Certified bond orders and spin correlations of a 3×3 torus in the Hubbard model

The nine sites have one orbital each, and the 18 bonds are 1–2–3, 4–5–6, 7–8–9, 1–3, 1–4, 1–7, 2–5, 2–8, 3–6, 3–9, 4–6, 4–7, 5–8, 6–9 and 7–9. The Hamiltonian is H = −t Σ hᵢⱼ + U Σ nᵢ↑nᵢ↓, where hᵢⱼ = Σσ (c†ᵢσ cⱼσ + h.c.) hops along a bond. Here t = 1 and U = 1, so energies are in units of t.

Consider the lowest state of this finite lattice model with nine electrons and total spin S = Sᶻ = 1/2, or the equal mixture if there are several. We bound its expectation values of four local operators X, such as h₁₂, n₁↑n₁↓ and S₁·S₂. A bond's order is ⟨hᵢⱼ⟩/2.

Bounds are rounded outwards (lower ones down, upper ones up). Ratios and percentages come from the printed numbers.

The one-electron levels are −4, −1 (four times) and 2 (four times), so nine free electrons leave an open shell, with seven in the four orbitals at −1. A Lanczos vector of spin 1/2 over 15,876 determinants shows that the lowest doublet has ⟨H⟩ ≤ −12.8837, against −12.7907 for the best determinant found, a correlation energy of 0.0930. So that doublet's ⟨X⟩ lies between the least and greatest values over all moments that obey its ceiling on ⟨H⟩, make ⟨A†B⟩ a positive semidefinite matrix, and have ⟨A†Z⟩ = 0 for Z = Σnᵢ − 9 and the total Sᶻ − 1/2 and S⁺. They are also invariant under the 72 permutations of the sites that preserve H. A and B run over 1, cᵢσ, nᵢ, nᵢ↑nᵢ↓, cᵢ↑cᵢ↓ and the spins Sᵢ and the families below, together with adjoints, spin-rotated images and i ↔ j.

level | added | moments | ⟨H⟩ ≥ | room under the ceiling | room/correlation energy | seconds for all X
1 | nᵢ↓cᵢ↑ on the 9 sites | 31 | −13.1024 | 0.2187 | 235% | 0.6
2 | Sᶻᵢcⱼ↑ + S⁻ᵢcⱼ↓ on the 18 bonds; Sᶻᵢcₖ↑ + S⁻ᵢcₖ↓ on the 18 pairs i, k two bonds apart | 145 | −12.9246 | 0.0409 | 44% | 4.5
3 | c†c and cc on all 36 pairs (the D, Q and G conditions); c†ⱼ↓cᵢ↑cᵢ↓ on the 18 bonds; nᵢcⱼ↑ on the 18 bonds | 376 | −12.9018 | 0.0181 | 19% | 36
4 | stationarity conditions, ⟨[H, A†B]⟩ = 0, true of any eigenstate, for A and B of the form cᵢ↑ or nᵢ↓cᵢ↑ | 376 | −12.9014 | 0.0177 | 19% | 34

Each end of each interval on ⟨X⟩ has its own verified certificate.

X | level 1 | level 2 | level 3 | level 4 | symmetry-averaged trial state
h₁₂ | [0.781, 0.833] | [0.815, 0.832] | [0.8203, 0.8308] | [0.8229, 0.8286] | 0.8274
n₁↑n₁↓ | [0.132, 0.235] | [0.200, 0.232] | [0.2091, 0.2300] | [0.2144, 0.2257] | 0.2233
S₁·S₂ | [−0.25, 0.13] | [−0.101, −0.053] | [−0.0834, −0.0675] | [−0.0824, −0.0684] | −0.0736
S₁·S₅ | [−0.25, 0.13] | [−0.031, 0.012] | [−0.0159, −0.0027] | [−0.0155, −0.0028] | −0.0094

Stationarity narrows the intervals by 4% for S₁·S₅ up to 46% for n₁↑n₁↓.

A worse trial state raises the ceiling. At level 3 the interval for h₁₂ then grows like this:

ceiling raised by | room | interval | width/√room
0 | 0.0181 | [0.8203, 0.8308] | 0.078
0.02 | 0.0381 | [0.8168, 0.8320] | 0.078
0.05 | 0.0681 | [0.8126, 0.8329] | 0.078
0.3 | 0.3181 | [0.7869, 0.8334] | 0.082

From the first row to the third, the width goes as the room to the power 0.50, near the ½ expected if the least energy at fixed ⟨X⟩ is quadratic in ⟨X⟩.